A particle in a polyomino of 18 squares

A B · · · ·
C D E F · ·
G H I J K L
M N O P Q R

A to R are unit squares. Bound the lowest eigenvalue λ of the continuum −∇² in the lettered region, with ψ = 0 on its walls. Is the five-point finite-difference eigenvalue a bound here?

Bounds are rounded outwards (lower ones down, upper ones up). Gaps and percentages come from the printed bounds.

Enlarging the region lowers λ, so the enclosing 6×4 box gives λ ≥ π²(1/36 + 1/16) ≥ 0.8910. Rounding it into a disc of the same area 18 also lowers it (Faber–Krahn), so λ ≥ 2.4048²π/18 ≥ 1.009. Along a wall-to-wall chord of length ℓ, the kinetic energy is at least π²/ℓ² per unit probability. Summed over the axis-parallel chords through a point, 1/ℓ² is 1/36 + 1/16 = 13/144 in G, H, M and N; 1/16 + 1/16 = 1/8 in C and D; 1/36 + 1/9 = 5/36 in I, J, O and P; 1/16 + 1/9 = 25/144 in E and F; 1/36 + 1/4 = 5/18 in K, L, Q and R; 1/16 + 1/4 = 5/16 in A and B. So λ ≥ 13π²/144 ≥ 0.8910.

The inscribed 4×3 rectangle CDEFGHIJMNOP gives λ ≤ 25π²/144 ≤ 1.714. A better trial state mixes the normalized ground states of three rectangles, each extended by zero: u₁ on CDEFGHIJMNOP (4×3, level 1.714), u₂ on GHIJKLMNOPQR (6×2, level 2.742) and u₃ on ABCDGHMN (2×4, level 3.085). Where they overlap, (∫uᵢuⱼ, ∫∇uᵢ·∇uⱼ) is (0.656, 0.900) for u₁u₂; (0.534, 0.660) for u₁u₃; (0.214, 0.192) for u₂u₃. These are rounded to the safe side, and ψ = 5u₁ + u₂ + u₃ has ∫ψ² ≥ 39.328 and ∫|∇ψ|² ≤ 64.661, so λ ≤ 1.645.

Hersch's method gives each shared edge its own number p, and adds p∫ψ² over that edge to the energy on one side and −p∫ψ² on the other, which changes nothing in total. Each square then separates into intervals with these Robin coefficients at their ends (∞ at walls), and λ is at least the lowest square's level. The table gives each interval's two coefficients and its ground state, with rounded constants and coordinates measured within the square, and adds up the exact levels, each rounded down.

square | x ends: ground state | y ends: ground state | level ≥
A | (∞, −0.61): sin(1.04x) | (−0.87, ∞): sin(0.616(1−y)) | 1.082 + 0.380 = 1.462
B | (0.61, ∞): sin(1.88(1−x)) | (−1.62, ∞): sinh(1.45(1−y)) | 3.549 − 2.107 = 1.442
C | (∞, −0.64): sin(1.00x) | (−0.18, 0.87): cos(0.657y + 0.27) | 1.005 + 0.431 = 1.436
D | (0.64, 0.33): cos(0.937x − 0.60) | (−0.3, 1.62): sin(0.756(1−y) + 0.44) | 0.878 + 0.572 = 1.450
E | (−0.33, 0.5): sin(0.0688(1−x) + 0.14) | (−0.47, ∞): sin(1.20(1−y)) | 0.004 + 1.431 = 1.435
F | (−0.5, ∞): sin(1.17(1−x)) | (−0.97, ∞): sin(0.299(1−y)) | 1.358 + 0.089 = 1.447
G | (∞, −0.76): sin(0.828x) | (0.69, 0.18): cos(0.873y − 0.67) | 0.686 + 0.761 = 1.447
H | (0.76, −0.03): cos(0.751x − 0.79) | (0.67, 0.3): cos(0.933y − 0.62) | 0.564 + 0.871 = 1.435
I | (0.03, 0.47): cos(0.662x − 0.045) | (0.63, 0.47): cos(1.00y − 0.56) | 0.438 + 1.001 = 1.439
J | (−0.47, 1.29): sin(0.409(1−x) + 0.31) | (0.5, 0.97): cos(1.13y − 0.42) | 0.167 + 1.271 = 1.438
K | (−1.29, 1.28): cosh(1.29(1−x) + 2.7) | (0.34, ∞): sin(1.76(1−y)) | −1.667 + 3.102 = 1.435
L | (−1.28, ∞): sinh(0.943(1−x)) | (−0.07, ∞): sin(1.52(1−y)) | −0.889 + 2.325 = 1.436
M | (∞, −0.8): sin(0.759x) | (∞, −0.69): sin(0.935y) | 0.576 + 0.874 = 1.450
N | (0.8, −0.08): cos(0.725x − 0.83) | (∞, −0.67): sin(0.963y) | 0.525 + 0.927 = 1.452
O | (0.08, 0.36): cos(0.638x − 0.12) | (∞, −0.63): sin(1.02y) | 0.407 + 1.031 = 1.438
P | (−0.36, 0.73): sin(0.309(1−x) + 0.40) | (∞, −0.5): sin(1.17y) | 0.095 + 1.358 = 1.453
Q | (−0.73, 1.36): sinh(0.549(1−x) + 0.43) | (∞, −0.34): sin(1.32y) | −0.301 + 1.738 = 1.437
R | (−1.36, ∞): sinh(1.08(1−x)) | (∞, 0.07): sin(1.61y) | −1.161 + 2.605 = 1.444

Hence λ ≥ 1.435, set by E, H and K. Subdividing tightens this. Each row below uses the optimal p on its grid for the lower bound, and Rayleigh–Ritz with piecewise biquadratic functions for the upper one. Graded parts grow as 1:3:5:… from both ends.

parts per side | numbers p | functions | lower | upper | gap/upper | time
1 | 26 | 53 | 1.441 | 1.504 | 4.2% | 8 ms
2 equal | 124 | 249 | 1.467 | 1.497 | 2.0% | 30 ms
4 equal | 536 | 1073 | 1.481 | 1.495 | 0.94% | 60 ms
8 equal | 2224 | 4449 | 1.4877 | 1.4936 | 0.40% | 0.2 s
8 graded | 2224 | 4449 | 1.4899 | 1.4932 | 0.22% | 0.2 s
16 graded | 9056 | 18113 | 1.49212 | 1.49303 | 0.061% | 1.5 s

The certificate's 1.435 closes 88% of the gap between Faber–Krahn's 1.009 and the upper bound 1.49303.

On a box, the five-point Laplacian always underestimates λ. On this region it gives, in floating point:

spacing | inner points | eigenvalue | verdict
1/2 | 53 | 1.50249 | too high
1/3 | 133 | 1.50295 | too high
1/4 | 249 | 1.50142 | too high
1/6 | 589 | 1.49895 | too high
1/8 | 1073 | 1.49745 | too high
1/12 | 2473 | 1.49585 | too high
1/16 | 4449 | 1.49504 | too high
1/24 | 10129 | 1.49425 | too high

So it is not a lower bound here.